One electron on the bare nuclei of C₄H₆O (SMILES C=CCC=O)

The 11 nuclei of C₄H₆O are fixed by this idealized Z-matrix, in bohr and degrees:
C1
C2 C1 2.55
C3 C2 2.85 C1 124
C4 C3 2.85 C2 112 C1 −125
O5 C4 2.3 C3 126 C2 −15
H6 C1 2.05 C2 121 C3 180
H7 C1 2.05 C2 122 C3 0
H8 C2 2.05 C1 119 H6 0
H9 C3 2.05 C2 111 C1 −5
H10 C3 2.05 C2 110 C1 115
H11 C4 2.1 C3 114 C2 170
One nonrelativistic electron in ℝ³ has H = −½Δ − Σ Zᵢ/rᵢ in atomic units. We enclose the deepest levels of this ion, C₄H₆O³⁷⁺.

Bounds are rounded outwards (lower ones down, upper ones up). Percentages come from the printed numbers.

Near a nucleus Z, the other 10 attract by Φ + U₁ + U₂ + …, where the multipole Uₗ has the angular mean square (Mₗrˡ)²/(2l+1), so M₁ is the field. Its 1s level should be near e = −Z²/2 − Φ. Distances are shown rounded, but all sums use them unrounded.
C1: Φ = 6/2.55 + 6/4.77 + 6/6.81 + 8/7.47 + 2×1/2.05 + 1/3.97 + 1/5.02 + 1/6.03 + 1/8.51 ≈ 7.272, so e ≈ −25.272. The fields, 0.92 from C2, 0.26 from C3, 0.24 from H6, 0.24 from H7 and 6 more, combine to M₁ = 1.28; M₂ = 0.450 and M₃ = 0.212.
C2: Φ = 6/2.55 + 6/2.85 + 6/4.73 + 8/5.36 + 1/4.01 + 1/4.03 + 1/2.05 + 1/4.06 + 1/4.04 + 1/6.59 ≈ 8.851, so e ≈ −26.851. The fields, 0.92 from C1, 0.74 from C3, 0.28 from O5, 0.27 from C4 and 6 more, combine to M₁ = 0.743; M₂ = 0.497 and M₃ = 0.237.
C3: Φ = 6/4.77 + 2×6/2.85 + 8/4.60 + 1/6.63 + 1/5.27 + 1/4.20 + 2×1/2.05 + 1/4.17 ≈ 9.003, so e ≈ −27.003. The fields, 0.74 from C2, 0.74 from C4, 0.38 from O5, 0.26 from C1 and 6 more, combine to M₁ = 1.00; M₂ = 0.250 and M₃ = 0.237.
C4: Φ = 6/6.81 + 6/4.73 + 6/2.85 + 8/2.3 + 1/8.47 + 1/7.44 + 1/5.32 + 1/3.98 + 1/3.99 + 1/2.1 ≈ 9.153, so e ≈ −27.153. The fields, 1.5 from O5, 0.74 from C3, 0.27 from C2, 0.23 from H11 and 6 more, combine to M₁ = 1.25; M₂ = 0.699 and M₃ = 0.362.
O5: Φ = 6/7.47 + 6/5.36 + 6/4.60 + 6/2.3 + 1/8.72 + 1/8.50 + 1/5.20 + 1/5.98 + 1/5.71 + 1/3.81 ≈ 6.866, so e ≈ −38.866. The fields, 1.1 from C4, 0.28 from C3, 0.21 from C2, 0.11 from C1 and 6 more, combine to M₁ = 1.72; M₂ = 0.546 and M₃ = 0.217.

Cutting space into disjoint balls and their exterior, with Neumann conditions, lowers every level. For a nucleus alone in a ball of radius d, the slopes of hydrogen's regular s and p solutions at Zd give floors, in units of Z²: O (d = 1.1) has its first two levels above −0.501×64 and −0.151×64; C (d = 0.9) has its first two levels above −0.504×36 and −0.183×36; H (d = 0.6) has no level under −2.557. In C4's ball the others attract by at most Σ Z/(distance − 0.9) ≈ 6/5.91 + 6/3.83 + 6/1.95 + 8/1.4 + 1/7.57 + 1/6.54 + 1/4.42 + 1/3.08 + 1/3.09 + 1/1.2, which rounds up to 13.4. The exterior's potential is harmonic, so it is lowest on some ball's surface. For each ball, here are that attraction, the floors under its first two levels, and the floor under the potential on its surface.
ball | others | first | second | surface
C1 | 10.1 | −28.3 | −16.7 | −16.8
C2 | 12.4 | −30.6 | −19.0 | −19.1
C3 | 12.7 | −30.9 | −19.3 | −19.4
C4 | 13.4 | −31.6 | −20.0 | −20.1
O5 | 10.4 | −42.5 | −20.1 | −17.7
H8 (the worst H) | 11.7 | −14.3 | – | −13.4
So at most 5 levels lie under ρ = −20.1, set by C4's surface, and the ground energy is at least −42.5, against −722 for the united atom.

With that count, Temple's lower bound lies about σ²/(−20.1 − e) under the energy of a trial function with variance σ². A plain 1s has σ² ≈ M₁²/Z² + 9M₂²/2Z⁴ + 45M₃²/Z⁶. The factor 1 + Σ Uₗ(1/(lZ²) + r/((l+1)Z)), over l ≤ L, cancels those multipoles and gains about 9M₁²/4Z⁴ + 15M₂²/2Z⁶ + 525M₃²/8Z⁸.
C1: σ² ≈ 1.28²/36 + 0.450²/288 + 0.212²/1037 ≈ 0.046, and with every remainder bounded it is at most 0.047, costing 0.047/5.17 = 0.0091. Polarizing gains 0.0028 + 3.3×10⁻⁵ + 1.8×10⁻⁶, and leaves σ² ≤ 0.0012, 0.00016, 9.5×10⁻⁵ for L = 1, 2, 3.
C2: σ² ≈ 0.743²/36 + 0.497²/288 + 0.237²/1037 ≈ 0.016, and with every remainder bounded it is at most 0.017, costing 0.017/6.75 = 0.0025. Polarizing gains 0.00096 + 4.0×10⁻⁵ + 2.2×10⁻⁶, and leaves σ² ≤ 0.00097, 8.5×10⁻⁵, 1.7×10⁻⁵ for L = 1, 2, 3.
C3: σ² ≈ 1.00²/36 + 0.250²/288 + 0.237²/1037 ≈ 0.028, and with every remainder bounded it is at most 0.029, costing 0.029/6.90 = 0.0042. Polarizing gains 0.0017 + 1.0×10⁻⁵ + 2.2×10⁻⁶, and leaves σ² ≤ 0.00034, 0.00011, 3.6×10⁻⁵ for L = 1, 2, 3.
C4: σ² ≈ 1.25²/36 + 0.699²/288 + 0.362²/1037 ≈ 0.045, and with every remainder bounded it is at most 0.046, costing 0.046/7.05 = 0.0065. Polarizing gains 0.0027 + 7.9×10⁻⁵ + 5.1×10⁻⁶, and leaves σ² ≤ 0.0022, 0.00030, 0.00012 for L = 1, 2, 3.
O5: σ² ≈ 1.72²/64 + 0.546²/910 + 0.217²/5825 ≈ 0.047, and with every remainder bounded it is at most 0.047, costing 0.047/18.8 = 0.0025. Polarizing gains 0.0016 + 8.5×10⁻⁶ + 1.8×10⁻⁷, and leaves σ² ≤ 0.00046, 3.4×10⁻⁵, 2.3×10⁻⁵ for L = 1, 2, 3.

Lehmann's method treats the 5 functions together: if (H−λ)(H−ρ) is negative on the span of m of them, m levels lie between λ and ρ. Terms between sites are bounded by Cauchy–Schwarz. This and Ritz's upper bounds take 0.7 s of interval arithmetic. The table has each level's enclosure without polarization, its widths before rounding as L grows, and the best enclosure.
level | near | L=0 | widths at L=1, 2, 3 | best | width/Φ
1 | O5 | [−38.8689, −38.8664] | 2×10⁻⁵, 2×10⁻⁶, 1×10⁻⁶ | [−38.868039, −38.868037] | 3×10⁻⁵%
2 | C4 | [−27.1594, −27.1527] | 0.0003, 4×10⁻⁵, 2×10⁻⁵ | [−27.15563, −27.15561] | 0.0002%
3 | C3 | [−27.0075, −27.0033] | 5×10⁻⁵, 2×10⁻⁵, 8×10⁻⁶ | [−27.005084, −27.005075] | 0.0001%
4 | C2 | [−26.8539, −26.8514] | 0.0001, 1×10⁻⁵, 4×10⁻⁶ | [−26.852439, −26.852434] | 6×10⁻⁵%
5 | C1 | [−25.2812, −25.2721] | 0.0002, 3×10⁻⁵, 2×10⁻⁵ | [−25.27503, −25.27500] | 0.0004%

The C levels spread over at least 1.88, from C4 up to C1. To more digits C1's e is in [−25.2721048, −25.2721047], so level 5 lies between 0.00289 and 0.00293 below it. The balls' −42.5 was 9.3% too low.